Inner projections for two anyons with statistics parameter 2/5 in a trap, with dipolar repulsion

Two anyons in a plane gain the phase exp(iπα), α = 2/5, on exchange, and their wavefunction vanishes at contact. They have H = ½(p₁² + p₂² + r₁² + r₂²) + V in oscillator units, with V = 5/r³ at distance r. E is the lowest level with relative angular momentum −2 + α and an unexcited centre of mass.

Bounds are rounded outwards (lower ones down, upper ones up). Gaps come from the printed numbers.

Write the state as f(r) times the free r^(8/5) exp(−r²/4). On f, H = 18/5 + K + V, and means ⟨…⟩ have the weight r^(21/5) exp(−r²/2). Here Krᵏ = k rᵏ − k(k + 16/5) rᵏ⁻², so Kr = −(21/5)/r + r and Kr² = −52/5 + 2r². Its levels are 0, 2, 4, … ⟨Krᵏ⟩ = 0 and ⟨r⟩ = μ = √2 Γ(31/10)/Γ(13/5) ≈ 2.173930 give ⟨r⁻¹⟩ = (5/21)μ, ⟨r²⟩ = 26/5, ⟨r³⟩ = (31/5)μ, ⟨r⁴⟩ = 936/25, ⟨r⁵⟩ = (1271/25)μ, ⟨r⁶⟩ = 43056/125 and ⟨r⁷⟩ = (64821/125)μ.

Schwarz's inequality gives V ≥ |g⟩⟨g|/⟨g²/V⟩ for any g. Choosing g = (K − ε)f makes this weaker repulsion solvable: it lifts as many of K's levels above ε as the quadratic form G = ⟨fg⟩ + ⟨g²/V⟩ has negative directions. Try f = 1, with Kf = 0 and 1/V = r³/5:
⟨r³f²⟩ = ⟨r³⟩ = (31/5)μ.
So G ≈ 2.6957ε² − ε, negative from 0 to 0.371. Hence E − 18/5 ≥ 0.370.

At ε = 0.682, one level must be lifted:
f = 1 − 4.9r + 0.28r²
g = 20.58/r − 3.594 − 1.5582r + 0.36904r²
⟨fg⟩ ≈ ⟨20.58/r − 104.436 + 21.8148r + 6.9979r² − 2.244592r³ + 0.1033312r⁴⟩ ≈ −36.35552
⟨g²/V⟩ ≈ ⟨84.70728r − 29.585808r² − 10.243735r³ + 5.2780056r⁴ − 0.044934456r⁵ − 0.23001525r⁶ + 0.027238104r⁷⟩ ≈ 36.35301.
G ≈ −0.00251 < 0, so E − 18/5 ≥ 0.682. Bazley's projection on 1, 2, 4, 8 and 16 of K's eigenfunctions gives 0.370, 0.546, 0.648, 0.6783 and 0.68355.

Building f from the first n of 1, r, r², …, with Rayleigh–Ritz in the same, encloses E − 18/5. Gaps are relative to V's shift of this level, about 0.684.
n | lower | upper | gap | time
2 | 0.661 | 0.689 | 4.1% | 8 ms
3 | 0.6820 | 0.6845 | 0.37% | 10 ms
4 | 0.68382 | 0.68442 | 0.088% | 10 ms
6 | 0.68390 | 0.68418 | 0.041% | 20 ms
8 | 0.683991 | 0.684064 | 0.011% | 30 ms
12 | 0.6840439 | 0.6840459 | 0.00029% | 70 ms
16 | 0.68404537 | 0.68404563 | 3.8×10⁻⁵% | 0.10 s
24 | 0.6840454515 | 0.6840454595 | 1.2×10⁻⁶% | 0.23 s
So 4.2840454515 ≤ E ≤ 4.2840454595.